Anticommuting sets for the transverse-field Ising model on an infinite chain of linked squares

Each site has a spin ½ with Pauli matrices X, Y, Z, and a string is a product of these. H is the sum of h over all shifts of the site numbers by multiples of 4. Enclose the ground-state energy per cell, e₀, for
  (a) h = Z₁Z₂ + Z₁Z₃ − Z₂Z₄ − Z₃Z₄ + Z₄Z₅ − 5X₁ − 3X₂ − 3X₃ − 2X₄
  (b) h = −Z₁Z₂ − Z₁Z₃ − Z₂Z₄ − Z₃Z₄ − Z₄Z₅ − 2X₁ − 2X₂ − 2X₃ − 2X₄
  (c) h = Z₁Z₂ + Z₁Z₃ + Z₂Z₄ + Z₃Z₄ + 2Z₄Z₅ − 3X₁ − 5X₂ − 5X₃ − X₄

Bounds are rounded outwards (lower ones down, upper ones up). Percentages come from the rounded numbers as printed.

(a) Giving each term its own lowest eigenvalue, e₀ ≥ −18. After averaging the state over shifts, a string and its shifts have the same mean. These terms anticommute:
  Z₁Z₂ with X₁, X₂
  Z₁Z₃ with X₁, X₃
  Z₂Z₄ with X₂, X₄
  Z₃Z₄ with X₃, X₄
  Z₄Z₅ with X₄, X₅
A sum Σ aP of mutually anticommuting strings squares to Σ a², so it is at least −√(Σ a²). Splitting the terms into such groups,
  −5X₁ + Z₁Z₂ ≥ −√(25 + 1) = −√26
  −3X₂ − Z₂Z₄ ≥ −√(9 + 1) = −√10
  −3X₃ + Z₁Z₃ ≥ −√(9 + 1) = −√10
  −2X₄ − Z₃Z₄ ≥ −√(4 + 1) = −√5
  Z₄Z₅ ≥ −1
and e₀ ≥ −1 − √5 − 2√10 − √26 ≥ −14.6597.

Putting a = ⟨P⟩ gives Σ⟨P⟩² ≤ 1 on any such set. These inequalities can be added with weights, even where the sets overlap. The weighted sets
  4 × {Z₁Z₂, X₁}
  1 × {Z₁Z₂, X₂}
  4 × {Z₁Z₃, X₁}
  1 × {Z₁Z₃, X₃}
  5 × {Z₂Z₄, X₂}
  5 × {Z₃Z₄, X₃}
  4 × {Z₄Z₅, X₄}
  1 × {Z₄Z₅, X₅}
add up to 5⟨Z₁Z₂⟩² + 5⟨Z₁Z₃⟩² + 5⟨Z₂Z₄⟩² + 5⟨Z₃Z₄⟩² + 5⟨Z₄Z₅⟩² + 9⟨X₁⟩² + 6⟨X₂⟩² + 6⟨X₃⟩² + 4⟨X₄⟩² ≤ 25. By Cauchy–Schwarz, with each squared coupling divided by its coefficient in that sum,
  ⟨h⟩² ≤ 25·(1/5 + 1/5 + 1/5 + 1/5 + 1/5 + 25/9 + 9/6 + 9/6 + 4/4) = 1750/9,
so e₀ ≥ −5√70/3 ≥ −13.9444.

For an upper bound, take these blocks side by side (unnormalized, with Z = 1 on ↑), repeated every four sites:
  6|↑↑⟩ + 7|↑↓⟩ + 7|↓↑⟩ + 6|↓↓⟩ on sites 1 and 3, with ⟨X₁⟩ = ⟨X₃⟩ = 84/85, ⟨Z₁⟩ = ⟨Z₃⟩ = 0, ⟨Z₁Z₃⟩ = −13/85
  5|↑↑⟩ + 4|↑↓⟩ + 4|↓↑⟩ + 5|↓↓⟩ on sites 2 and 4, with ⟨X₂⟩ = ⟨X₄⟩ = 40/41, ⟨Z₂⟩ = ⟨Z₄⟩ = 0, ⟨Z₂Z₄⟩ = 9/41
A term's mean is the product of its parts' means in the blocks. This gives ⟨h⟩ = −13/85 − 9/41 − 5·(84/85) − 3·(40/41) − 3·(84/85) − 2·(40/41) = −9170/697 ≤ −13.1563.

Hence −13.9444 ≤ e₀ ≤ −13.1563, a gap of 6.0% of the trial energy's depth below the spectrum's mean (at 0). A ring of 12 sites gives −13.412 (uncertified).

(b) Term by term, e₀ ≥ −13. Grouping the terms,
  −2X₁ − Z₁Z₂ ≥ −√(4 + 1) = −√5
  −2X₂ − Z₂Z₄ ≥ −√(4 + 1) = −√5
  −2X₃ − Z₁Z₃ ≥ −√(4 + 1) = −√5
  −2X₄ − Z₃Z₄ ≥ −√(4 + 1) = −√5
  −Z₄Z₅ ≥ −1
and e₀ ≥ −1 − 4√5 ≥ −9.9443.

The weighted sets
  3 × {Z₁Z₂, X₁}
  1 × {Z₁Z₂, X₂}
  2 × {Z₁Z₃, X₁}
  2 × {Z₁Z₃, X₃}
  4 × {Z₂Z₄, X₂}
  3 × {Z₃Z₄, X₃}
  1 × {Z₃Z₄, X₄}
  4 × {Z₄Z₅, X₄}
add up to 4⟨Z₁Z₂⟩² + 4⟨Z₁Z₃⟩² + 4⟨Z₂Z₄⟩² + 4⟨Z₃Z₄⟩² + 4⟨Z₄Z₅⟩² + 5⟨X₁⟩² + 5⟨X₂⟩² + 5⟨X₃⟩² + 5⟨X₄⟩² ≤ 20. By Cauchy–Schwarz,
  ⟨h⟩² ≤ 20·(1/4 + 1/4 + 1/4 + 1/4 + 1/4 + 4/5 + 4/5 + 4/5 + 4/5) = 89,
so e₀ ≥ −√89 ≥ −9.4340.

For an upper bound, start from the state with X₁ = X₂ = X₃ = X₄ = 1, repeated every four sites. With c = cos θ and s = sin θ, U = exp(iθG/2) has U†PU = cP + i·sPG if P anticommutes with G. Apply U, with all its repeats, in turn for
  G = Y₁Z₂, c₁ = 24/25, s₁ = 7/25
  G = Z₁Y₃, c₂ = 24/25, s₂ = 7/25
  G = Z₃Y₄, c₃ = 24/25, s₃ = 7/25
Only products of the fixed strings have nonzero means in the starting state, so ⟨Z₁Z₂⟩ = s₁ = 7/25, ⟨Z₁Z₃⟩ = s₂ = 7/25, ⟨Z₂Z₄⟩ = s₁s₂s₃ = 343/15625, ⟨Z₃Z₄⟩ = s₃ = 7/25, ⟨Z₄Z₅⟩ = 0, ⟨X₁⟩ = c₁c₂ = 576/625, ⟨X₂⟩ = c₁ = 24/25, ⟨X₃⟩ = c₂c₃ = 576/625, ⟨X₄⟩ = c₃ = 24/25. This gives ⟨h⟩ = −7/25 − 7/25 − 343/15625 − 7/25 − 2·(576/625) − 2·(24/25) − 2·(576/625) − 2·(24/25) ≤ −8.3883.

Hence −9.4340 ≤ e₀ ≤ −8.3883, a gap of 12% of the trial energy's depth below the spectrum's mean (at 0). A ring of 12 sites gives −8.693.

(c) Term by term, e₀ ≥ −20. Grouping the terms,
  −5X₂ + Z₁Z₂ ≥ −√(25 + 1) = −√26
  −5X₃ + Z₁Z₃ ≥ −√(25 + 1) = −√26
  −X₄ + Z₂Z₄ ≥ −√(1 + 1) = −√2
  −3X₅ + 2Z₄Z₅ ≥ −√(9 + 4) = −√13
  Z₃Z₄ ≥ −1
and e₀ ≥ −1 − √2 − √13 − 2√26 ≥ −16.2179.

The weighted sets
  5 × {Z₁Z₂, X₂}
  5 × {Z₁Z₃, X₃}
  5 × {Z₂Z₄, X₂}
  5 × {Z₃Z₄, X₃}
  2 × {Z₄Z₅, X₄}
  6 × {Z₄Z₅, X₅}
add up to 5⟨Z₁Z₂⟩² + 5⟨Z₁Z₃⟩² + 5⟨Z₂Z₄⟩² + 5⟨Z₃Z₄⟩² + 8⟨Z₄Z₅⟩² + 6⟨X₁⟩² + 10⟨X₂⟩² + 10⟨X₃⟩² + 2⟨X₄⟩² ≤ 28. By Cauchy–Schwarz,
  ⟨h⟩² ≤ 28·(1/5 + 1/5 + 1/5 + 1/5 + 4/8 + 9/6 + 25/10 + 25/10 + 1/2) = 1162/5,
so e₀ ≥ −15.2447.

For an upper bound, take these blocks side by side, repeated every four sites:
  |↑⟩ + |↓⟩ on site 2, with ⟨X₂⟩ = 1, ⟨Z₂⟩ = 0
  3|↑↑↑⟩ + 5|↑↑↓⟩ + 6|↑↓↑⟩ + 4|↑↓↓⟩ + 4|↓↑↑⟩ + 6|↓↑↓⟩ + 5|↓↓↑⟩ + 3|↓↓↓⟩ on sites 3, 4 and 5, with ⟨X₃⟩ = 42/43, ⟨Z₃⟩ = ⟨Z₄⟩ = ⟨Z₅⟩ = 0, ⟨X₄⟩ = 38/43, ⟨X₅⟩ = 39/43, ⟨Z₃Z₄⟩ = −9/43, ⟨Z₄Z₅⟩ = −18/43
This gives ⟨h⟩ = −9/43 + 2·(−18/43) − 3·(39/43) − 5 − 5·(42/43) − 38/43 = −625/43 ≤ −14.5348.

Hence −15.2447 ≤ e₀ ≤ −14.5348, a gap of 4.9% of the trial energy's depth below the spectrum's mean (at 0). A ring of 12 sites gives −14.795.